Low levels of a sum of two powers, bounded by tangent power laws

In the continuum in three dimensions, H = −∇² + V(r) (ħ = 1, mass ½), with V(r) = r^(3/2) + 0.2√r. A level (n,ℓ) has n radial nodes and angular momentum ℓ. Bound (0,0), (0,1), (1,0), (0,2), (0,3), (2,0), (1,2), (0,4) and (2,1), with errors relative to each level's kinetic energy.

Bounds are rounded outwards (lower ones down, upper ones up). Errors and gaps come from the printed numbers.

Here V′ = 0.1/√r + 1.5√r is positive, and V″ = 0.05(15 − 1/r)/√r. If V is a convex function of h(r), each tangent c + a h lies below V and bounds every level from below, by min–max. Concavity gives upper bounds. Any contact radius t is valid. The tables round the best t, and give the tangent's a and c, the level in the potential a h, and the bound that results. Errors are measured from the middle of the node count's intervals, in the last table.

For h = −1/r, rV″ + 2V′ = 0.15/√r + 3.75√r is positive, so V is convex in h. Then a = 0.1t^(3/2) (1 + 15t) and c = 0.1√t (3 + 25t). The Coulomb levels give E ≥ c − 0.25a²/N², with N = n + ℓ + 1. This is best where t³V′ = 0.1t^(5/2) (1 + 15t) equals 2N².
level | N | t | a | c | level of a h | lower | error
(0,0) | 1 | 1.07 | 1.887 | 3.077 | −0.890 | 2.18 | 63%
(0,1) | 2 | 1.59 | 4.9822 | 5.3906 | −1.5514 | 3.83 | 37%
(1,0) | 2 | 1.59 | 4.9822 | 5.3906 | −1.5514 | 3.83 | 84%
(0,2) | 3 | 2 | 8.7681 | 7.495 | −2.136 | 5.35 | 26%
(0,3) | 4 | 2.4 | 13.757 | 9.760 | −2.957 | 6.80 | 20%
(2,0) | 3 | 2 | 8.7681 | 7.495 | −2.136 | 5.35 | 89%
(1,2) | 4 | 2.4 | 13.757 | 9.760 | −2.957 | 6.80 | 51%
(0,4) | 5 | 2.7 | 18.412 | 11.584 | −3.390 | 8.19 | 16%
(2,1) | 4 | 2.4 | 13.757 | 9.760 | −2.957 | 6.80 | 74%

For h = r², rV″ − V′ = −0.15(1 + 5r)/√r is negative, so V is concave in h. Then a = 0.05(1/t + 15)/√t and c = 0.05√t (3 + 5t). The oscillator gives E ≤ c + M√a, with M = 4n + 2ℓ + 3. This is best where t³V′ = 0.1t^(5/2) (1 + 15t) equals 0.5M².
level | M | t | a | c | level of a h | upper | error
(0,0) | 3 | 1.35 | 0.6774 | 0.566 | 2.469 | 3.04 | 9.4%
(0,1) | 5 | 1.81 | 0.5780 | 0.811 | 3.801 | 4.62 | 5.8%
(1,0) | 7 | 2.2 | 0.52097 | 1.0383 | 5.0525 | 6.10 | 9.8%
(0,2) | 7 | 2.2 | 0.52097 | 1.0383 | 5.0525 | 6.091 | 3.8%
(0,3) | 9 | 2.5 | 0.486991 | 1.22538 | 6.28063 | 7.507 | 3.0%
(2,0) | 11 | 2.9 | 0.4505 | 1.490 | 7.383 | 8.88 | 9.5%
(1,2) | 11 | 2.9 | 0.4505 | 1.490 | 7.383 | 8.88 | 6.8%
(0,4) | 11 | 2.9 | 0.4505397 | 1.4901 | 7.3834 | 8.874 | 2.5%
(2,1) | 13 | 3.1 | 0.4351 | 1.629 | 8.575 | 10.21 | 8.7%

For h = √r, rV″ + V′/2 = 1.5√r is positive, so V is convex in h. Then a = 0.2 + 3t and c = −2t^(3/2). By scaling, E ≥ c + ε a^(4/5), where ε is a node-count bound for −∇² + √r.
level | ε | t | a | c | level of a h | lower | error
(0,0) | 1.8333 | 1.24 | 3.920 | −2.762 | 5.468 | 2.70 | 19%
(0,1) | 2.3004 | 1.73 | 5.390 | −4.551 | 8.853 | 4.30 | 11%
(1,0) | 2.5506 | 2 | 6.2000 | −5.657 | 10.979 | 5.32 | 22%
(0,2) | 2.6575 | 2.1 | 6.5000 | −6.086 | 11.880 | 5.79 | 8.2%
(0,3) | 2.9544 | 2.5 | 7.7000 | −7.906 | 15.124 | 7.21 | 6.6%
(2,0) | 3.0511 | 2.6 | 8.0000 | −8.385 | 16.104 | 7.71 | 23%
(1,2) | 3.1203 | 2.7 | 8.3000 | −8.873 | 16.961 | 8.08 | 15%
(0,4) | 3.2123 | 2.8 | 8.6000 | −9.371 | 17.964 | 8.59 | 5.3%
(2,1) | 3.2858 | 2.9 | 8.9000 | −9.8770 | 18.8866 | 9.00 | 21%

For h = r^(3/2), rV″ − V′/2 = −0.1/√r is negative, so V is concave in h. Then a = 1/(15t) + 1 and c = 2√t/15. By scaling, E ≤ c + ε a^(4/7), where ε is a node-count bound for −∇² + r^(3/2).
level | ε | t | a | c | level of a h | upper | error
(0,0) | 2.7081 | 1.32 | 1.0505 | 0.1532 | 2.7854 | 2.939 | 0.93%
(0,1) | 4.2509 | 1.79 | 1.037244 | 0.17839 | 4.34066 | 4.5191 | 0.40%
(1,0) | 5.5857 | 2.1 | 1.031746 | 0.1932 | 5.6863 | 5.880 | 0.76%
(0,2) | 5.7052 | 2.2 | 1.030303 | 0.19777 | 5.80336 | 6.0012 | 0.24%
(0,3) | 7.1001 | 2.5 | 1.026667 | 0.21082 | 7.20768 | 7.4185 | 0.16%
(2,0) | 8.2269 | 2.8 | 1.02381 | 0.2231 | 8.3383 | 8.562 | 0.62%
(1,2) | 8.3108 | 2.8 | 1.0238 | 0.2231 | 8.4233 | 8.647 | 0.38%
(0,4) | 8.4507 | 2.8 | 1.02381 | 0.22311 | 8.56510 | 8.7883 | 0.12%
(2,1) | 9.521 | 3.1 | 1.02151 | 0.2348 | 9.6375 | 9.873 | 0.49%

A validated node count gives the true levels. They are shown with the gap between the best bounds above, the uncertified kinetic energy and mean radius, and the local power 1 + rV″/V′ there:
level | E between | envelope gap | ⟨T⟩ | ⟨r⟩ | power
(0,0) | 2.9279 and 2.9280 | 20% | 1.19 | 1.26 | 1.45
(0,1) | 4.51158 and 4.51159 | 12% | 1.86 | 1.74 | 1.46
(1,0) | 5.8615 and 5.8616 | 23% | 2.43 | 2.04 | 1.47
(0,2) | 5.99529 and 5.99530 | 8.5% | 2.49 | 2.14 | 1.47
(0,3) | 7.41364 and 7.41365 | 6.7% | 3.09 | 2.49 | 1.47
(2,0) | 8.5397 and 8.5398 | 24% | 3.57 | 2.64 | 1.48
(1,2) | 8.6333 and 8.6334 | 16% | 3.61 | 2.71 | 1.48
(0,4) | 8.78401 and 8.78402 | 5.4% | 3.67 | 2.80 | 1.48
(2,1) | 9.8527 and 9.8528 | 21% | 4.13 | 2.93 | 1.48

Of the eight steps between these levels in order of energy, the envelopes prove (0,0) < (0,1), (0,1) < (1,0), (0,2) < (0,3), (0,3) < (2,0) and (0,4) < (2,1). Convexity in −1/r itself (Baumgartner–Grosse–Martin) puts (1,0) above (0,1), (1,2) above (0,3) and (2,1) above (1,2), in fact by 1.3, 1.2 and 1.2. Concavity in r² puts (1,0) below (0,2), (2,0) below (1,2) and (1,2) below (0,4), in fact by 0.13, 0.094 and 0.15.